The order of the levels of the attractive Hellmann potential

In the continuum in three dimensions, H = −½∇² + V(r) in atomic units, with V(r) = −(1 + 10e^(−2r))/r. A level's label starts with its number of radial nodes plus ℓ + 1. In what order do the lowest levels come, and how short a proof does each step have?

Bounds are rounded outwards (lower ones down, upper ones up), and each staircase's heights away from the curve that it bounds, sometimes with an extra margin. Gaps between levels come from the printed numbers.

At a fixed energy ε, w = √r times the radial function obeys w″ = Qw in the variable ln r, with Q = (ℓ + ½)² + 2r²(V − ε). By Sturm's theorem its zeros count the sector's levels below ε, and raising Q can only remove zeros. So a staircase above Q can prove that one level is below ε, and a staircase below Q that the next is above. The table lists consecutive levels from a validated integration, with the running number of states, not counting spin. It then gives the gap to the next level, between the middles of their intervals and relative to the lower one's binding energy, a separating ε, and the fewest steps found for the two staircases, with at most 60 each and round radii.

level | E between | states | gap | ε | steps
1s | −42.96 and −42.95 | 1 | 93% | −15 | 5 + 4
2s | −3.151 and −3.150 | 2 | 27% | −2.6 | 48 + 32
2p | −2.298 and −2.297 | 5 | 90% | −0.8 | 7 + 7
3s | −0.2234 and −0.2233 | 6 | 44% | −0.15 | 13 + 13
3p | −0.1257 and −0.1256 | 9 | 37% | −0.1 | 10 + 17
4s | −0.07892 and −0.07891 | 10 | 29% | −0.063 | 18 + 5
3d | −0.055921 and −0.055920 | 15 | 0.80% | – | none found
4p | −0.055472 and −0.055471 | 18 | 27% | −0.048 | 18 + 25
5s | −0.04031 and −0.04030 | 19 | – | – | –

Two of these pairs of staircases are written out below. On a step of height ±k², let a be k times its length in ln r. Then y = w′/w becomes k(y + k tanh a)/(k + y tanh a) for +k², and k(y − k tan a)/(k + y tan a) for −k². A finite first step starts w at y = k, and the last step adds a zero if it's entered with y < −k. A wall is an infinitely high step, which starts w at zero or ends the count. Each row gives the radius where a step ends, its height (proved in interval arithmetic), a, the new y and the zeros so far. The proof itself uses unrounded a and y.

For 3s < −0.15, Q = 0.25 − 2r + 0.3r² − 20r e^(−2r), and a staircase above Q must give at least three zeros:
r | height | a | y | zeros
0.015 | 0.26 | – | 0.5099 | 0
0.032 | −0.07 | 0.2005 | 0.3278 | 0
0.052 | −0.41 | 0.3109 | 0.1048 | 0
0.076 | −0.79 | 0.3373 | −0.1987 | 0
0.11 | −1.2 | 0.4050 | −0.7247 | 0
0.31 | −1.73 | 1.363 | 4.320 | 1
0.44 | −3.67 | 0.6709 | 1.003 | 1
0.95 | −4.22 | 1.581 | −4.318 | 1
3.8 | −3.05 | 2.421 | −0.8782 | 2
5.2 | −2.04 | 0.4480 | −2.221 | 2
7.1 | 1.18 | 0.3383 | −5.597 | 2
12 | 19.46 | 2.315 | 5.203 | 3
∞ | wall | – | – | 3

For 3p > −0.15, Q = 2.25 − 2r + 0.3r² − 20r e^(−2r), and a staircase below Q must give at most one zero:
r | height | a | y | zeros
0.078 | 0.76 | – | 0.8718 | 0
0.13 | −0.01 | 0.05108 | 0.5995 | 0
0.175 | −0.56 | 0.2224 | 0.3642 | 0
0.22 | −1.01 | 0.2300 | 0.1188 | 0
0.28 | −1.49 | 0.2944 | −0.2440 | 0
0.37 | −1.98 | 0.3922 | −0.8899 | 0
1.2 | −2.47 | 1.849 | 1.546 | 1
1.6 | −1.9 | 0.3965 | 0.6594 | 1
2.2 | −1.49 | 0.3887 | 0.1305 | 1
5 | −1.24 | 0.9142 | −1.141 | 1
6.5 | −0.26 | 0.1338 | −1.731 | 1
8.8 | 1.92 | 0.4198 | −2.341 | 1
∞ | 7.88 | – | k ≈ 2.807 | 1

For 4s < −0.063, Q = 0.25 − 2r + 0.126r² − 20r e^(−2r), and a staircase above Q must give at least four zeros:
r | height | a | y | zeros
0.014 | 0.26 | – | 0.5099 | 0
0.028 | −0.05 | 0.1550 | 0.3502 | 0
0.044 | −0.33 | 0.2596 | 0.1701 | 0
0.061 | −0.64 | 0.2613 | −0.04155 | 0
0.083 | −0.95 | 0.3002 | −0.3478 | 0
0.115 | −1.32 | 0.3747 | −0.9077 | 0
0.31 | −1.8 | 1.330 | 3.626 | 1
0.47 | −3.69 | 0.7994 | 0.5610 | 1
1 | −4.33 | 1.571 | −7.728 | 1
2.95 | −3.92 | 2.142 | −0.6567 | 2
5.9 | −4.71 | 1.504 | 9.382 | 3
10 | −7.14 | 1.410 | −0.3129 | 3
11.5 | −6.08 | 0.3446 | −1.255 | 3
13.5 | −3.78 | 0.3117 | −2.376 | 3
15.5 | −0.47 | 0.09471 | −3.639 | 3
18.5 | 6.38 | 0.4469 | −6.517 | 3
26 | 33.43 | 1.968 | 11.40 | 4
∞ | wall | – | – | 4

For 3d > −0.063, Q = 6.25 − 2r + 0.126r² − 20r e^(−2r), and a staircase below Q must give no zeros:
r | height | a | y | zeros
3.2 | 1.03 | – | 1.015 | 0
4.8 | −0.46 | 0.2750 | 0.5791 | 0
13 | −1.69 | 1.295 | −1.560 | 0
18.5 | 1.54 | 0.4378 | −2.176 | 0
∞ | 12.37 | – | k ≈ 3.517 | 0